Ground-state bootstrap of a triangle of double wells with a tail

On the whole of ℝ⁴, with ħ = 1, H = ½(p_x² + p_y² + p_z² + p_w²) + V and
  V = −(x² + y² + z² + w²) + (x⁴ + y⁴ + z⁴ + w⁴) − (xy + yz + zw) + 0.25x²z².
Bound the ground energy E₀ on both sides.

Bounds, including derived ones, are rounded outwards (lower ones down, upper ones up). Widths and growth factors come from the printed numbers.

Expanded, V = x⁴ + 0.25x²z² + y⁴ + z⁴ + w⁴ − x² − xy − y² − yz − z² − zw − w². The ground state is invariant under (x, y, z, w) → (−x, −y, −z, −w). The partial derivatives of V are
  V_x = 4x³ + 0.5xz² − 2x − y
  V_y = 4y³ − x − 2y − z
  V_z = 0.5x²z + 4z³ − y − 2z − w
  V_w = 4w³ − z − 2w
Stationarity, ⟨[H, O]⟩ = 0, gives
  O = xp_x: ⟨p_x²⟩ = 4⟨x⁴⟩ + 0.5⟨x²z²⟩ − 2⟨x²⟩ − ⟨xy⟩
  O = yp_y: ⟨p_y²⟩ = 4⟨y⁴⟩ − ⟨xy⟩ − 2⟨y²⟩ − ⟨yz⟩
  O = zp_z: ⟨p_z²⟩ = 0.5⟨x²z²⟩ + 4⟨z⁴⟩ − ⟨yz⟩ − 2⟨z²⟩ − ⟨zw⟩
  O = wp_w: ⟨p_w²⟩ = 4⟨w⁴⟩ − ⟨zw⟩ − 2⟨w²⟩
  O = xp_y − yp_x: −4⟨x³y⟩ + 4⟨xy³⟩ − 0.5⟨xyz²⟩ − ⟨x²⟩ − ⟨xz⟩ + ⟨y²⟩ = 0
  O = xp_z − zp_x: −3.5⟨x³z⟩ + 3.5⟨xz³⟩ − ⟨xy⟩ − ⟨xw⟩ + ⟨yz⟩ = 0
So E₀ = ⟨ε⟩, with ε = 3x⁴ + 0.75x²z² + 3y⁴ + 3z⁴ + 3w⁴ − 2x² − 2xy − 2y² − 2yz − 2z² − 2zw − 2w².

Every state has ⟨O†O⟩ ≥ 0, and the ground state also has ⟨O†[H, O]⟩ ≥ 0, as O cannot lower its energy. For O = ∂_x + W, with a polynomial W, these are ⟨P⟩ ≥ 0 and ⟨N⟩ ≥ 0, where
  P = xV_x + W² − W_x, N = ½V_xx − 2WV_x + 0.5|∇W|², and likewise in the other variables.

From below:
  O = ∂_x + 1.1x − 0.5y − 0.1z − 0.1w: P₁ = 4x⁴ + 0.5x²z² − 0.79x² − 2.1xy − 0.22xz − 0.22xw + 0.25y² + 0.1yz + 0.1yw + 0.01z² + 0.02zw + 0.01w² − 1.1
  O = ∂_y − 0.5x + 1.1y − 0.5z − 0.1w: P₂ = 4y⁴ + 0.25x² − 2.1xy + 0.5xz + 0.1xw − 0.79y² − 2.1yz − 0.22yw + 0.25z² + 0.1zw + 0.01w² − 1.1
  O = ∂_z − 0.1x − 0.5y + 1.2z − 0.5w: P₃ = 0.5x²z² + 4z⁴ + 0.01x² + 0.1xy − 0.24xz + 0.1xw + 0.25y² − 2.2yz + 0.5yw − 0.56z² − 2.2zw + 0.25w² − 1.2
  O = ∂_w − 0.1x − 0.1y − 0.5z + w: P₄ = 4w⁴ + 0.01x² + 0.02xy + 0.1xz − 0.2xw + 0.01y² + 0.1yz − 0.2yw + 0.25z² − 2zw − w² − 1
  ε − 0.5P₁ − 0.5P₂ − 0.5P₃ − 0.5P₄ = x⁴ + 0.25x²z² + y⁴ + z⁴ + w⁴ − 1.74x² + 0.04xy − 0.07xz + 0.11xw − 1.86y² + 0.05yz − 0.09yw − 1.975z² + 0.04zw − 1.635w² + 2.2
This is −1.3 plus a sum of squares, whose exact Gram matrix has size 11.
Hence E₀ ≥ −1.3.

From above:
  O = ∂_x + 2.5x − 0.2y: N₅ = −20x⁴ + 1.6x³y − 2.5x²z² + 0.2xyz² + 16x² + 4.2xy − 0.4y² + 0.25z² + 2.145
  O = ∂_y − 0.2x + 2.6y − 0.2z: N₆ = 1.6xy³ − 20.8y⁴ + 1.6y³z − 0.4x² + 4.4xy − 0.8xz + 16.4y² + 4.4yz − 0.4z² + 2.42
  O = ∂_z − 0.2y + 2.5z − 0.2w: N₇ = 0.2x²yz − 2.5x²z² + 0.2x²zw + 1.6yz³ − 20z⁴ + 1.6z³w + 0.25x² − 0.4y² + 4.2yz − 0.8yw + 16z² + 4.2zw − 0.4w² + 2.165
  O = ∂_w − 0.2z + 2.6w: N₈ = 1.6zw³ − 20.8w⁴ − 0.4z² + 4.4zw + 16.4w² + 2.4
  −ε − 0.18N₅ − 0.17N₆ − 0.17N₇ − 0.17N₈ = 0.6x⁴ − 0.288x³y − 0.034x²yz + 0.125x²z² − 0.034x²zw − 0.272xy³ − 0.036xyz² + 0.536y⁴ − 0.272y³z − 0.272yz³ + 0.4z⁴ − 0.272z³w − 0.272zw³ + 0.536w⁴ − 0.8545x² + 0.496xy + 0.136xz − 0.648y² + 0.538yz + 0.136yw − 0.629z² + 0.538zw − 0.72w² − 1.57355
This is −2.8 plus a sum of squares, whose exact Gram matrix has size 10.
Hence E₀ ≤ 2.8.

Give weight 1 to x, y, z and w and weight 2 to each momentum. Both conditions, for all O up to a total weight, and stationarity, for products of two such O, form a semidefinite program in the moments. Its least and greatest ⟨H⟩ bound E₀, and its duals are checked exactly. The width between the bounds is relative to the zero-point energy, E₀ − min V ≈ 4.14.

constraints | free moments | lower | upper | width | seconds
⟨V⟩ with position moments only | 45 | −2.9402 | none | — | 0.04
weight 2, without ⟨O†[H, O]⟩ ≥ 0 | 39 | −0.84 | none | — | 0.05
weight 2 (19 operators) | 39 | −0.84 | 2.66 | 0.85 | 0.08
weight 3 (55 operators) | 143 | 1.147 | 1.65 | 0.12 | 3

Trial states give E₀ ≤ 1.39 (Hartree product) and E₀ ≤ 1.200 (20 oscillator states a variable).

With constraints left out at weight 3, each bound's distance from the opposite end of the best interval, [1.147, 1.200], grows by the factor in brackets:

restriction | lower | upper
momenta appear in no product | 1.124 (×1.4) | 2.48 (×2.7)
⟨O†O⟩ only without momenta | −2.01 (×61) | 2.49 (×2.7)
⟨O†O⟩ only to weight 2 | −0.84 (×38) | 2.65 (×3.0)
no O of weight 3 acts on y | 0.62 (×11) | 1.72 (×1.1)
no O of weight 3 acts on w | 0.69 (×9.6) | 1.83 (×1.4)

The same constraints bound other means. The further columns are uncertified.

mean of | certified at weight 3 | a loose optimum at weight 2, without ⟨O†[H, O]⟩ ≥ 0 | Hartree product state
x² | [0.34, 0.50] | 0.7396 | 0.37
y² | [0.36, 0.63] | 0.94 | 0.38
z² | [0.35, 0.61] | 0.89 | 0.37
w² | [0.35, 0.53] | 0.81 | 0.38
xy | [0.05, 0.30] | 0.50 | 0 within 10⁻⁴
zw | [0.04, 0.31] | 0.52 | 0 within 10⁻⁴
yw | [−0.08, 0.27] | 0.42 | 0 within 10⁻⁴
x⁴ | [0.35, 0.53] | 0.5471 | 0.35
p_x² | [0.72, 0.98] | 0.54 | 0.72

The loose optimum has ⟨x⁴⟩/⟨x²⟩² = 1.00, as if |x| took a single value, while the true ratio is in [1.4, 4.6]. The covariance of x and y is in [0.05, 0.30], so they are correlated. O = 0.83x + y + 0.96z + 0.68w − 0.13x³ has zero mean, ⟨O[H, O]⟩ ≤ 1.4517 and ⟨O²⟩ ≥ 1.3409, so E₁ − E₀ ≤ 1.083 (diagonalization gives 0.634).